Random isotopes in a harmonic four-dimensional hypercubic lattice: the zero-point energy

Atoms of mass 1 on the infinite four-dimensional hypercubic lattice have one displacement x each. A site has 8 neighbours. A bond costs ½K(x_i − x_j)², with K = 1. Independently, with probability 1/3, each atom has its mass multiplied by 1/9.
Bound the quantum ground-state energy per atom, e, with ħ = 1.

Bounds and ranges, including those in percent, are rounded outwards (lower ends down, upper ends up). Gaps and other percentages come from the printed bounds.

Let ξ = 1 or 9 be the factor on an atom's inverse mass, so that ξ_k = ⟨ξᵏ⟩ = 11/3, 83/3, 731/3, 6563/3, 59051/3. With D the force-constant matrix in mass-weighted coordinates, e = ½ tr √D per atom. This is 1.38865 to 1.38886 if every ξ = 1, and 4.16596 to 4.16657 if every ξ = 9. It is jointly concave in the ξ's and, as a trace norm, jointly convex in their square roots. By Jensen's inequality, the uniform crystal with ξ = 11/3 gives e ≤ 2.6595, and that with ξ = 25/9 = ⟨√ξ⟩² gives e ≥ 2.3144. The latter is also the energy of two pure domains, up to rounding.

At most μ₀ = 1 mode per atom can have ω > 0. The moments μ_k = tr Dᵏ per atom are sums over closed walks on the atoms. Staying has the weight 8/m, and stepping along a bond −K/m. Using one atom j times brings a factor ξ_j:
μ₁ = 8ξ₁ = 88/3
μ₂ = 64ξ₂ + 8ξ₁² = 16904/9
μ₃ = 512ξ₃ + 192ξ₁ξ₂ = 432704/3
μ₄ = 4096ξ₄ + 2048ξ₁ξ₃ + 1032ξ₂² + 112ξ₁²ξ₂ + 48ξ₁⁴ = 104676584/9
μ₅ = 32768ξ₅ + 20480ξ₁ξ₄ + 20800ξ₂ξ₃ + 2240ξ₁²ξ₃ + 2240ξ₁ξ₂² + 1920ξ₁³ξ₂ = 2897217728/3

Now 2e sums ω over the modes, and μ_k sums ω²ᵏ. By Hölder's inequality, e ≤ ½√(μ₀μ₁) ≤ 2.7081 and e ≥ ½√(μ₁³/μ₂) ≥ 1.8328. Polynomials that are nonnegative for ω ≥ 0 and have no odd power beyond ω, summed over the modes, do better:
(ω − 3)²(ω − 9)²(ω² + 24ω + 171) = ω⁶ − 207ω⁴ + 19035ω² − 93312ω + 124659 ≥ 0, so 186624e ≤ 124659μ₀ + 19035μ₁ − 207μ₂ + μ₃, or e ≤ 2.3495.
ω(ω − 4)²(ω − 9)²(205ω³ + 5330ω² + 48109ω + 158184) = 205ω⁸ − 41066ω⁶ + 2758285ω⁴ − 85710960ω² + 205006464ω ≥ 0, so 410012928e ≥ 85710960μ₁ − 2758285μ₂ + 41066μ₃ − 205μ₄, or e ≥ 2.1276.

Such polynomials with n double roots need the moments up to μ_2n, and the best roots are Gauss nodes. The moments are exact, from an expansion in the fluctuations of ξ with the listed number of terms.
n | μ_2n/μ_(2n−1) | terms | e ≥ | e ≤ | gap/upper bound | seconds from n − 1 to n
2 | 80.6 | 474 | 2.1312 | 2.3491 | 9.3% | 0.002
3 | 85.1 | 5416 | 2.2849 | 2.3280 | 1.9% | 0.01
4 | 88.5 | 58374 | 2.3045 | 2.3248 | 0.87% | 0.1
5 | 91.2 | 615730 | 2.3100 | 2.3223 | 0.53% | 1
The moments haven't caught up with the lower bound from uniform crystals, and 2.3144 ≤ e ≤ 2.3223.

The random mixture lies at most 0.35% above two pure domains. At other probabilities, with n = 4 or the domains for the lower bound:
probability | μ₁ | μ₂ | e ≥ | e ≤ | excess over domains
0.1 | 14.4 | 601.92 | 1.6663 (domains) | 1.6711 | at most 0.29%
0.25 | 24 | 1416 | 2.0829 (domains) | 2.0923 | at most 0.45%
0.5 | 40 | 2824 | 2.7773 (domains) | 2.7878 | at most 0.38%
0.75 | 56 | 4296 | 3.4716 (domains) | 3.4796 | at most 0.23%
0.9 | 65.6 | 5209.92 | 3.8882 (domains) | 3.8933 | at most 0.14%